Kerr modes with hopping on an infinite chain of period three

The a are boson annihilation operators, with no limit on the numbers n = a†a. H is the sum of h over all shifts of the site numbers by multiples of 3. Enclose the ground-state energy per cell, e₀, for
  (a) h = 4a₁†a₁ + 4a₃†a₃ + a₁†²a₁² + a₂†²a₂² + a₃†²a₃² − (4a₁ + 4a₂ + 2a₃ + 6a₂†a₁ + 6a₃†a₂ + 2a₄†a₃ + h.c.)
  (b) h = 6a₁†a₁ − 4a₂†a₂ − 8a₃†a₃ + 2a₁†²a₁² + a₂†²a₂² + a₃†²a₃² − (3a₁ + 8a₂ + 12a₃ + 3a₂†a₁ + a₃†a₂ + a₄†a₃ + h.c.)
  (c) h = 6a₁†a₁ − 8a₂†a₂ − 8a₃†a₃ + 3a₁†²a₁² + 3a₂†²a₂² + 2a₃†²a₃² − (3a₁ + 8a₃ + 3a₂†a₁ + 3a₃†a₂ + 2a₄†a₃ + h.c.)
  (d) h = −8a₁†a₁ + a₂†a₂ − 8a₃†a₃ + a₁†²a₁² + a₂†²a₂² + a₃†²a₃² − (12a₁ + 12a₂ + 12a₃ + a₂†a₁ + 3a₃†a₂ + 3a₄†a₃ + h.c.)

(a) With |A|² = A†A, put each term that changes the n's into a square:
  (3/10)|5a₁ − 4a₂|² = (15/2)a₁†a₁ + (24/5)a₂†a₂ − (6a₂†a₁ + h.c.)
  (3/10)|4a₂ − 5a₃|² = (24/5)a₂†a₂ + (15/2)a₃†a₃ − (6a₃†a₂ + h.c.)
  2|a₃ − a₄|² = 2a₃†a₃ + 2a₄†a₄ − (2a₄†a₃ + h.c.)
  2|−2 + a₁|² = 8 + 2a₁†a₁ − (4a₁ + h.c.)
  (2/5)|−5 + 2a₂|² = 10 + (8/5)a₂†a₂ − (4a₂ + h.c.)
  |−2 + a₃|² = 4 + a₃†a₃ − (2a₃ + h.c.)
Since a†²a² = n(n − 1), what is left, up to shifts, is −22 and a function of each whole number n:
  n₁(n₁ − 1) − (15/2)n₁ ≥ −18, at n₁ = 4
  n₂(n₂ − 1) − (56/5)n₂ ≥ −186/5, at n₂ = 6
  n₃(n₃ − 1) − (13/2)n₃ ≥ −14, at n₃ = 4
The squares are nonnegative, so adding all this gives e₀ ≥ −456/5 = −91.2.

For an upper bound, take coherent states with α = (2, 2.5, 2) in every cell, which replace each a and a† by its α. Then ⟨h⟩ = 4·4 + 4·4 + 16 + 39.0625 + 16 − 8·2 − 8·2.5 − 4·2 − 12·5 − 12·5 − 4·4 = −76.9375.

Hence −91.2 ≤ e₀ ≤ −76.9375, a gap of 19% of the trial energy's depth below the vacuum (at 0).

(b) Take
  (3/2)|2a₁ − a₂|² = 6a₁†a₁ + (3/2)a₂†a₂ − (3a₂†a₁ + h.c.)
  |a₂ − a₃|² = a₂†a₂ + a₃†a₃ − (a₃†a₂ + h.c.)
  (1/2)|a₃ − 2a₄|² = (1/2)a₃†a₃ + 2a₄†a₄ − (a₄†a₃ + h.c.)
  (1/2)|−3 + 2a₁|² = 9/2 + 2a₁†a₁ − (3a₁ + h.c.)
  (4/5)|−5 + 2a₂|² = 20 + (16/5)a₂†a₂ − (8a₂ + h.c.)
  4|−3 + a₃|² = 36 + 4a₃†a₃ − (12a₃ + h.c.)
What is left, up to shifts, is −121/2 and
  2n₁(n₁ − 1) − 4n₁ ≥ −4, at n₁ = 1
  n₂(n₂ − 1) − (97/10)n₂ ≥ −57/2, at n₂ = 5
  n₃(n₃ − 1) − (27/2)n₃ ≥ −105/2, at n₃ = 7
So e₀ ≥ −291/2 = −145.5.

For an upper bound, take coherent states with α = (1.2, 2.2, 2.6) in every cell. Then ⟨h⟩ = 6·1.44 − 4·4.84 − 8·6.76 + 2·2.0736 + 23.4256 + 45.6976 − 6·1.2 − 16·2.2 − 24·2.6 − 6·2.64 − 2·5.72 − 2·3.12 = −129.8496.

Hence −145.5 ≤ e₀ ≤ −129.8496, a gap of 12% of the trial energy's depth below the vacuum (at 0).

(c) Take
  (1/2)|3a₁ − 2a₂|² = (9/2)a₁†a₁ + 2a₂†a₂ − (3a₂†a₁ + h.c.)
  3|a₂ − a₃|² = 3a₂†a₂ + 3a₃†a₃ − (3a₃†a₂ + h.c.)
  |a₃ − 2a₄|² = a₃†a₃ + 4a₄†a₄ − (2a₄†a₃ + h.c.)
  3|−1 + a₁|² = 3 + 3a₁†a₁ − (3a₁ + h.c.)
  4|−2 + a₃|² = 16 + 4a₃†a₃ − (8a₃ + h.c.)
What is left, up to shifts, is −19 and
  3n₁(n₁ − 1) − (11/2)n₁ ≥ −11/2, at n₁ = 1
  3n₂(n₂ − 1) − 13n₂ ≥ −21, at n₂ = 3
  2n₃(n₃ − 1) − 16n₃ ≥ −40, at n₃ = 4
So e₀ ≥ −171/2 = −85.5.

For an upper bound, take coherent states with α = (1, 1.5, 2) in every cell. Then ⟨h⟩ = 6 − 8·2.25 − 8·4 + 3 + 3·5.0625 + 2·16 − 6 − 16·2 − 6·1.5 − 6·3 − 4·2 = −66.8125.

Hence −85.5 ≤ e₀ ≤ −66.8125, a gap of 28% of the trial energy's depth below the vacuum (at 0).

(d) Take
  |a₁ − a₂|² = a₁†a₁ + a₂†a₂ − (a₂†a₁ + h.c.)
  (1/2)|3a₂ − 2a₃|² = (9/2)a₂†a₂ + 2a₃†a₃ − (3a₃†a₂ + h.c.)
  3|a₃ − a₄|² = 3a₃†a₃ + 3a₄†a₄ − (3a₄†a₃ + h.c.)
  4|−3 + a₁|² = 36 + 4a₁†a₁ − (12a₁ + h.c.)
  (6/5)|−5 + 2a₂|² = 30 + (24/5)a₂†a₂ − (12a₂ + h.c.)
  4|−3 + a₃|² = 36 + 4a₃†a₃ − (12a₃ + h.c.)
What is left, up to shifts, is −102 and
  n₁(n₁ − 1) − 16n₁ ≥ −72, at n₁ = 8
  n₂(n₂ − 1) − (93/10)n₂ ≥ −53/2, at n₂ = 5
  n₃(n₃ − 1) − 17n₃ ≥ −81, at n₃ = 9
So e₀ ≥ −563/2 = −281.5.

For an upper bound, take coherent states with α = (3, 2, 3) in every cell. Then ⟨h⟩ = −8·9 + 4 − 8·9 + 81 + 16 + 81 − 24·3 − 24·2 − 24·3 − 2·6 − 6·6 − 6·9 = −256.

Hence −281.5 ≤ e₀ ≤ −256, a gap of 10% of the trial energy's depth below the vacuum (at 0).